Bounds without integrals for a hindered plane rotor

(a) A plane rotor has H = −d²/dθ² + V with V = 2 cos θ − 2 cos 2θ, on 2π-periodic functions and in units of its rotational constant. E₀ is its lowest energy among states odd in θ. Enclose E₀ between the extremes of local energies.
(b) As in (a), with V = 2 cos θ − 4 cos 2θ.
(c) As in (a), with V = 2 cos θ − 9 cos 2θ.

(a) Writing ψ = f(θ) sin θ turns H into −∇² + V on f, where ∇²f = f″ + 2f′ cot θ, with weight sin²θ, and V gains the constant 1. With c = cos θ ∈ [−1, 1] and the constant 1 included, V = −4c² + 2c + 3.

The positive function φ = exp(−∫W dθ) has the local energy U = Hφ/φ = V + div W − W², where div W = W′ + 2W cot θ. Barta's inequality gives E₀ ≥ inf U. If φ has finite energy, its energy is an average of U, so E₀ ≤ sup U too.

With W = (bc + a) sin θ, U = b²c⁴ + 2abc³ + (a² − b² + 4b − 4)c² + (−2ab + 3a + 2)c − a² − b + 3, and inf U is largest near a = −0.758 and b = 0.790. For W = (4c/5 − 7/10) sin θ,
  div W = 16c²/5 − 21c/10 − 4/5 and W² = −16c⁴/25 + 28c³/25 + 3c²/20 − 28c/25 + 49/100
  U = 16c⁴/25 − 28c³/25 − 19c²/20 + 51c/50 + 171/100
  U − 21/20 = (c + 2/3)²[(1 − c)(4/3 − 16c/25) + 19/300] + (47c/1350 + 53/1350) ≥ 0
so E₀ ≥ 21/20 = 1.05.

The same form can make sup U small instead. For W = (8c/25 − 29/25) sin θ,
  div W = 32c²/25 − 87c/25 − 8/25 and W² = −64c⁴/625 + 464c³/625 − 777c²/625 − 464c/625 + 841/625
  U = 64c⁴/625 − 464c³/625 − 923c²/625 − 461c/625 + 834/625
  73/50 − U = (c + 1/3)²[(c + 1)(1712/1875 − 64c/625) + 13/375] + (53c/3375 + 137/6750) ≥ 0
so E₀ ≤ 73/50 = 1.46. Here φ is smooth and bounded.

So 1.05 ≤ E₀ ≤ 1.46, a gap of 7.7% of the height above the bottom of the well (5.33). Numerically (uncertified) E₀ ≈ 1.334. On the same scale the lower bound misses it by 5.3%, and the upper by 2.4%.

(b) With c = cos θ ∈ [−1, 1] and the constant 1 included, V = −8c² + 2c + 5.

With W = (bc + a) sin θ, U = b²c⁴ + 2abc³ + (a² − b² + 4b − 8)c² + (−2ab + 3a + 2)c − a² − b + 5, and inf U is largest near a = −0.822 and b = 1.51. For W = (5c/3 − 2/3) sin θ,
  div W = 20c²/3 − 2c − 5/3 and W² = −25c⁴/9 + 20c³/9 + 7c²/3 − 20c/9 + 4/9
  U = 25c⁴/9 − 20c³/9 − 11c²/3 + 20c/9 + 26/9
  U − 24/25 = (25/9)(c² − 2c/5 − 4/5)² + (1/3)(c + 2/3)² + 2/675 ≥ 0
so E₀ ≥ 24/25 = 0.96.

The same form can make sup U small instead. For W = (9c/25 − 93/50) sin θ,
  div W = 36c²/25 − 279c/50 − 9/25 and W² = −81c⁴/625 + 837c³/625 − 333c²/100 − 837c/625 + 8649/2500
  U = 81c⁴/625 − 837c³/625 − 323c²/100 − 2801c/1250 + 2951/2500
  42/25 − U = (c + 1/2)²[(c + 1)(999/625 − 81c/625) + 229/4375] + (1/7)(c + 39/50)² ≥ 0
so E₀ ≤ 42/25 = 1.68. Here φ is smooth and bounded.

So 0.96 ≤ E₀ ≤ 1.68, a gap of 9.5% of the height above the bottom of the well (7.56). Numerically (uncertified) E₀ ≈ 1.560. On the same scale the lower bound misses it by 7.9%, and the upper by 1.6%.

(c) With c = cos θ ∈ [−1, 1] and the constant 1 included, V = −18c² + 2c + 10.

With W = ac sin θ, U = a²c⁴ + (−a² + 4a − 18)c² + 2c + 10 − a, and inf U is largest near a = 3.69. For W = 4c sin θ,
  div W = 16c² − 4 and W² = 16c² − 16c⁴
  U = 16c⁴ − 18c² + 2c + 6
  U + 3/5 = 16c⁴ − 18c² + 2c + 33/5 = 16(c² − 3/5)² + (6/5)(c + 5/6)² + 1/150 ≥ 0
so E₀ ≥ −3/5 = −0.6.

The same form can make sup U small instead. For W = 4c sin θ,
  div W = 16c² − 4 and W² = 16c² − 16c⁴
  U = 16c⁴ − 18c² + 2c + 6
  13/2 − U = −16c⁴ + 18c² − 2c + 1/2 = 2(c − 1/2)² + 16c²(c + 1)(1 − c) ≥ 0
so E₀ ≤ 13/2 = 6.5. Here φ is smooth and bounded.

So −0.6 ≤ E₀ ≤ 6.5, a gap of 61% of the height above the bottom of the well (11.7). Numerically (uncertified) E₀ ≈ 0.70. On the same scale the lower bound misses it by 11%, and the upper by 50%.